Glauber dynamics of the Ising ferromagnet in a field on the honeycomb lattice

Every site of the honeycomb lattice (each site has 3 neighbours) has a spin + or −. A configuration's weight has a factor 5/3 per bond with equal spins and 2 per +. At rate 1 each site is redrawn given the rest. Bound the generator's least nonzero decay rate Δ, for all large periodic systems whose sides are multiples of 6 cells.

All bounds and ranges are rounded outwards (lower limits down, upper ones up). The percentage width comes from the printed bounds.

Dobrushin's bound. A one-site difference between two coupled copies heals at rate 1. It spreads to a neighbour no faster than its influence, the total variation by which it changes that neighbour's law. So Δ ≥ 1 − Σ influence. Throughout, outside neighbours are treated as independent, even if shared or adjacent, which only adds cases. A site's law, as one neighbour (the partner) changes, with one row for each value of its odds:
other neighbours | odds +:− without the partner | P(+) if the partner is +, − | influence
++ | 50:9 | 250/277, 10/13 | 480/3601
+− | 2:1 | 10/13, 6/11 | 32/143
−− | 18:25 | 6/11, 54/179 | 480/1969
With the largest influences rounded up, 1 − (3·0.2438) gives Δ ≥ 0.2686.

Pairs. Minus the generator is a sum H of projectors hₓ = 1 − (conditional average over site x), which commute unless adjacent, so H² ≥ H + Σ{h,h′} over bonds. Also {h,h′} ≥ −c(h + h′), with c the two sites' maximal correlation given the rest. The largest distinct values:
their odds without each other | joint weights | c²
18:25, 18:25 | [[324,270], [270,625]] | 129600²/(594·895·594·895) = 0.0594
So the largest c equals the largest influence, and this gains nothing on Dobrushin.

The coefficient of h may depend on the other sites, which h leaves alone. An exact check shows {h,h′} + ah + a′h′ ≥ 0 with these a, listed by the site's odds without its partner, for partner +, −:
50:9 → 0.21, 0.06; 2:1 → 0.28, 0.15; 18:25 → 0.33, 0.21
Over its bonds, a site's a add up to 3·0.21 = 0.63 amid +++; 0.06 + 2·0.28 = 0.62 amid ++−; 2·0.15 + 0.33 = 0.63 amid +−−; 3·0.21 = 0.63 amid −−−. The largest possible sum is 0.63, so Δ ≥ 0.37.

Clusters. A semidefinite program shares the products in H² among the bonds and the connected sets of k sites, so that each set's Σb{h,h′} + Σah is ≥ 0 for every boundary. Then Δ ≥ 1 − Σa, summed over the sets that contain a site.
k | shapes | boundary cases | Δ ≥ (each a constant) | Δ ≥ (each a depends on the neighbours) | unknowns in the latter | seconds
2 | 1 | 6 | 0.2686 | 0.386 | 6 | 0.01
3 | 1 | 18 | 0.281 | 0.419 | 20 | 0.04
4 | 2 | 37 | 0.320 | 0.470 | 36 | 0.2
5 | 2 | 84 | 0.330 | 0.472 | 65 | 3
Without the positive products of non-neighbours, k = 5 gives 0.399.

Upper bound. Δ ≤ ⟨H²⟩/⟨H⟩ for any test function. Take Σεₓuₓ, with u = 1, −1 on +, − and ε of one sign. With dₓ = hₓuₓ, the ratio is 1 + 2Σ_bonds Re(ε*ε′)⟨dd′⟩/Σ_sites |ε|²⟨d²⟩. Each average lies between its extremes over all boundary conditions of a surrounding patch:
patch | ⟨d²⟩ | ⟨dd′⟩ | Δ ≤
6 sites (0.01 s) | 0.486 to 0.765 | −0.161 to −0.075 | 0.706
10 sites (0.01 s) | 0.511 to 0.655 | −0.136 to −0.079 | 0.639
14 sites (0.02 s) | 0.52 to 0.596 | −0.11 to −0.084 | 0.578
20 sites (0.5 s) | 0.526 to 0.562 | −0.0989 to −0.0859 | 0.542
Per cell, the last is 1 + (−6·0.0859)/(2·0.562). So 0.472 ≤ Δ ≤ 0.542, a width of 13% of the upper bound.